Ising model on the maple-leaf lattice, with J₁, J₁′, J₁″, J₂, J₂′ and J₃″

The infinite maple-leaf lattice consists of the integer points (x, y) with x + 3y not divisible by 7, with metric R² = x² + xy + y². Each site has a spin σ = ±1, and H = Σ J σᵢσⱼ, counting each pair once, with couplings labelled by symmetry class.

class | R² | example | pairs per site
1 | 1 | (1,0) to (2,0) | 1
1′ | 1 | (1,0) to (0,1) | 1
1″ | 1 | (0,1) to (1,1) | 1/2
2 | 3 | (−1,0) to (0,1) | 1
2′ | 3 | (2,0) to (0,1) | 1
3″ | 4 | (−1,0) to (1,0), no site at its midpoint | 1/2

Bound the ground-state energy per site, E₀, for (J₁, J₁′, J₁″, J₂, J₂′, J₃″) = (6, 2, 6, 1, 2, 3), (6, 3, −3, 1, 1, 2), (6, 3, 1, −2, −4, 1), (−20, 8, 6, 10, −4, 3) and (12, 7, 12, 1, 7, 6).

With spatial averages C = ⟨σᵢσⱼ⟩, the energy per site is E = J₁C₁ + J₁′C₁′ + (1/2)J₁″C₁″ + J₂C₂ + J₂′C₂′ + (1/2)J₃″C₃″. An inequality that holds in every state of a small cluster can be averaged over all the cluster's symmetry images. That makes it a linear constraint on these moments in any configuration, periodic or not. Below, a, b, c, … are the values on a cluster's sites, in order, and brackets give the classes of their pairs. Each step adds a constraint that the last optimum violates, and minimizes E again. The steps were picked from a wider search, with the final certificate known.

For (6, 2, 6, 1, 2, 3), E = 6C₁ + 2C₁′ + 3C₁″ + C₂ + 2C₂′ + (3/2)C₃″. Term by term, E ≥ −31/2 at the moments (C₁, C₁′, C₁″, C₂, C₂′, C₃″) = (−1, −1, −1, −1, −1, −1).
On the triangle a (2,0), b (0,1), c (1,1) [ac in class 1; bc in 1″; ab in 2′], ⟨(a+b+c)²⟩ = 3 + 2C₁ + 2C₁″ + 2C₂′ ≥ 1, as the sum is odd, so L₁ = 1 + C₁ + C₁″ + C₂′ ≥ 0. It was −2 at the last optimum; now linear programming gives E ≥ −23/2 at (−1, −1, −1, −1, 1, −1).
On the equilateral triangle a (1,0), b (2,0), c (1,1) [all pairs in class 1], (a+b+c)² ≥ 1 gives L₂ = 1 + 3C₁ ≥ 0. It was −2; now E ≥ −53/6 at (−1/3, −1, −1, −1, 1/3, −1).
On (0,−1), (1,0), (0,1) [bc in 1′; ab in 2; ac in 3″], (a+b+c)² ≥ 1 gives L₃ = 1 + C₁′ + C₂ + C₃″ ≥ 0. It was −2; now E ≥ −41/6 at (−1/3, −1, −1, 1, 1/3, −1).
On (1,0), (0,1), (1,1) [ac in 1; ab in 1′; bc in 1″], (a+b+c)² ≥ 1 gives L₄ = 1 + C₁ + C₁′ + C₁″ ≥ 0. It was −4/3; now E ≥ −11/2 at (−1/3, −1, 1/3, 1, −1, −1).
The certificate is E + 11/2 = 2L₁ + L₂ + L₃ + L₄ + (1/2)(1 + C₃″), in which no term is negative. From above, a search of periodic cells suggests σ = −1 only where 2x − y ≡ 1, 3, 5 mod 7 (6-site cell). Per cell 4 of 6, 2 of 6, 3 of 3, 4 of 6, 2 of 6 and 3 of 3 pairs are antiparallel, and the moments are (−1/3, 1/3, −1, −1/3, 1/3, −1), so E₀ = −11/2.
Relative to the ordering energy (a uniformly random configuration’s energy minus this one’s), 11/2, the gap went 182%, 109%, 61%, 24%, 0, and dropping one constraint reopens it to 48% (L₁), 36% (L₂), 36% (L₃) or 24% (L₄).

For (6, 3, −3, 1, 1, 2), E = 6C₁ + 3C₁′ − (3/2)C₁″ + C₂ + C₂′ + C₃″. With L₁ to L₄, E ≥ −15/2 at (−1/3, −1, 1, −1, −1, 1).
On (1,0), (2,0), (0,1) [ab in 1; ac in 1′; bc in 2′], (a+b+c)² ≥ 1 gives L₅ = 1 + C₁ + C₁′ + C₂′ ≥ 0. It was −4/3; now E ≥ −37/6 at (−1/3, −1, 1, −1, 1/3, 1).
On the sites of L₄, (a+b−c)² ≥ 1 gives L₆ = 1 − C₁ + C₁′ − C₁″ ≥ 0. It was −2/3; now E ≥ −11/2 at (−1/3, −1/3, 1, −1, −1/3, 1/3).
The certificate is E + 11/2 = 2L₂ + L₃ + L₅ + L₆ + (1/2)(1 − C₁″). Take σ = −1 only at (1,−1), (−3,0), (−1,0), (2,0), (0,1), (1,1), (2,1), (5,1), (0,2), (3,2), (4,2), (0,5), with periods (6,−2), (2,4) (24-site cell). Per cell 16 of 24, 16 of 24, 0 of 12, 8 of 24, 16 of 24 and 12 of 12 pairs are antiparallel, and the moments are (−1/3, −1/3, 1, 1/3, −1/3, −1), so E₀ = −11/2.
Relative to the ordering energy, 11/2, the gap went 36%, 12%, 0, and dropping one constraint reopens it to 73% (L₂), 30% (L₃), 18% (L₅) or 12% (L₆). The simpler choice of σ = −1 only where 2x − y ≡ 1, 2, 5, 6, 10, 11 mod 14 (12-site cell) has moments (−1/3, −1, 1/3, 1, 1/3, −1), so the certificate's nonzero term is 1 − C₁″ = 2/3, and it lies (1/2)·(2/3) = 1/3 above the lower bound.

For (6, 3, 1, −2, −4, 1), E = 6C₁ + 3C₁′ + (1/2)C₁″ − 2C₂ − 4C₂′ + (1/2)C₃″. With L₁ to L₆, E ≥ −34/3 at (−1/3, −1, 1/3, 1, 1, −1).
On the sites of L₁, (a−b+c)² ≥ 1 gives L₇ = 1 + C₁ − C₁″ − C₂′ ≥ 0. It was −2/3; now E ≥ −29/3 at (−1/3, −1/3, −1/3, 1, 1, −1).
On the sites of L₃, (a−b+c)² ≥ 1 gives L₈ = 1 − C₁′ − C₂ + C₃″ ≥ 0. It was −2/3; now E ≥ −19/2 at (0, −1, 0, 1, 1, −1).
On the sites of L₅, (a−b+c)² ≥ 1 gives L₉ = 1 − C₁ + C₁′ − C₂′ ≥ 0. It was −1; now E ≥ −28/3 at (−1/3, −1/3, −1/3, 1, 1, −1/3).
The certificate is E + 28/3 = (10/3)L₄ + (17/6)L₇ + (1/2)L₈ + (1/6)L₉ + (3/2)(1 − C₂) + (1 − C₂′). Take σ = +1 only where x − y ≡ 0 mod 3 (18-site cell). Per cell 12 of 18, 12 of 18, 6 of 9, 0 of 18, 0 of 18 and 6 of 9 pairs are antiparallel, which matches the optimum, so E₀ = −28/3.
Relative to the ordering energy, 28/3, the gap went 21%, 3.6%, 1.8%, 0, and dropping one constraint reopens it to 3.6% (L₄), 3.6% (L₈) or 1.8% (L₉). Dropping just L₇ costs nothing. For general couplings the multipliers are (2J₁ + 2J₁′ + J₁″ + J₃″)/6 on L₄, (2J₁ + 2J₁′ − 2J₁″ + J₃″)/6 on L₇, J₃″/2 on L₈, (4J₁′ + 2J₃″ − 2J₁ − J₁″)/6 on L₉, (−2J₂ − J₃″)/2 on (1 − C₂) and (J₁″ − 2J₁′ − 2J₂′ − J₃″)/2 on (1 − C₂′). Varying J₁″ alone, the proof holds for −1 ≤ J₁″ ≤ 2. Below −1 the structure is beaten by σ = −1 only where 2x − y ≡ 1, 2, 5, 6, 10, 11 mod 14 (12-site cell), with moments (−1/3, −1, 1/3, 1, 1/3, −1).

For (−20, 8, 6, 10, −4, 3), E = −20C₁ + 8C₁′ + 3C₁″ + 10C₂ − 4C₂′ + (3/2)C₃″. With L₁ to L₉, E ≥ −71/2 at (1, −1, −1, −1, −1, 1).
On (1,−1), (−1,0), (0,1) [all pairs in class 2], (a+b+c)² ≥ 1 gives L₁₀ = 1 + 3C₂ ≥ 0. It was −2; now E ≥ −179/6 at (1, −1, −1, −1/3, −1, 1/3).
On (1,0), (−1,1), (0,1) [ac, bc in 1′; ab in 2], (a+b+c)² ≥ 1 gives L₁₁ = 1 + 2C₁′ + C₂ ≥ 0. It was −4/3; now E ≥ −169/6 at (1, −1/3, −1, −1/3, −1/3, −1/3).
On the sites of L₄, (b+c−a)² ≥ 1 gives L₁₂ = 1 − C₁ − C₁′ + C₁″ ≥ 0. It was −2/3; now E ≥ −157/6 at (1, −1/3, −1/3, −1/3, −1/3, −1/3).
On a (0,−1), b (−1,0), c (1,0), d (−1,1), e (0,1) [ab, bd, ce, de in 1′; ac, ad, be, cd in 2; ae, bc in 3″], ⟨(a+b+c+d+e)²⟩ = 5 + 8C₁′ + 8C₂ + 4C₃″ ≥ 1, so L₁₃ = 1 + 2C₁′ + 2C₂ + C₃″ ≥ 0. It was −2/3; now E ≥ −151/6 at (1, −1/3, −1/3, −1/3, −1/3, 1/3).
The certificate is E + 151/6 = 4L₉ + (5/3)L₁₀ + 2L₁₁ + 3L₁₂ + (3/2)L₁₃ + 13(1 − C₁). Take σ = −1 only where 4x + 5y ≡ 1, 2, 4, 8, 9, 12, 13, 17, 19, 20, 24, 25 mod 28 (24-site cell). Per cell 0 of 24, 16 of 24, 8 of 12, 16 of 24, 16 of 24 and 4 of 12 pairs are antiparallel, which matches the optimum, so E₀ = −151/6.
Relative to the ordering energy, 151/6, the gap went 41%, 19%, 12%, 4.0%, 0, and dropping one constraint reopens it to 21% (L₉), 13% (L₁₀), 5.3% (L₁₁), 7.9% (L₁₂) or 4.0% (L₁₃). As C₂′ = −1/3 − L₉ − (1/6)L₁₀ + (1/2)L₁₁ + (1 − C₁), any configuration within ε of E₀ has −1/3 − (1/4)ε ≤ C₂′ ≤ −1/3 + (1/4)ε.

For (12, 7, 12, 1, 7, 6), E = 12C₁ + 7C₁′ + 6C₁″ + C₂ + 7C₂′ + 3C₃″. With L₁ to L₁₃, E ≥ −40/3 at (−1/3, −1/3, −1/3, 1/3, −1/3, −1).
On a (1,0), b (2,0), c (0,1), d (1,1), e (2,1), f (−1,2), g (0,2), k (0,3), add these lines, whose means follow the arrows:
  3ad + 2cf + ab + bd + cg + fg → 9C₁
  3ac + de + dg → 5C₁′
  3cd + be → 4C₁″
  −dk → −C₂
  2(ae + df) + bc → 5C₂′
  2ek → 2C₃″
  ag − fk → 0, in a further class 2″, with R² = 3
  2af − 2ck → 0, in a further class 3, with R² = 4
Over 2⁸ states the least sum is −8, so L₁₄ = 8 + 9C₁ + 5C₁′ + 4C₁″ − C₂ + 5C₂′ + 2C₃″ ≥ 0. It was −2; now E ≥ −34/3 at (−1/3, −1/3, −1/3, −1/15, −1/3, −1/5).
The certificate is E + 34/3 = 2L₁ + (1/3)L₂ + L₁₃ + L₁₄. Take σ = −1 only at (0,−6), (−1,−4), (−1,−3), (1,−3), (0,−2), (1,−2), (3,−2), (4,−2), (2,−1), (5,−1), (6,−1), (−3,0), (−2,0), (1,0), (4,0), (−2,1), (−1,1), (0,1), (2,1), (3,1), (6,1), (0,2), (3,2), (−3,3), (1,3), (3,3), (−3,4), (−1,4), (0,4), (3,4), (0,5), (2,5), (4,5), (0,6), (2,6), (3,7), with periods (8,2), (−2,10) (72-site cell). Per cell 48 of 72, 36 of 72, 24 of 36, 36 of 72, 48 of 72 and 36 of 36 pairs are antiparallel, and the moments are (−1/3, 0, −1/3, 0, −1/3, −1), so E₀ = −34/3.
Relative to the ordering energy, 34/3, the gap went 18%, 0, and dropping one constraint reopens it to 10% (L₁), 4.7% (L₂), 5.9% (L₁₃) or 18% (L₁₄). The simpler choice of σ = −1 only at (2,−1), (−3,0), (−1,0), (4,0), (−1,1), (0,1), (1,1), (2,1), (5,1), (2,2), (3,2), (0,4), with periods (6,−2), (2,4) (24-site cell) has moments (−1/3, 0, −2/3, 0, 0, −1), so the certificate's nonzero term is L₁₄ = 1/3, and it lies 1/3 above the lower bound.

The searches whose results were kept took 0.4 s.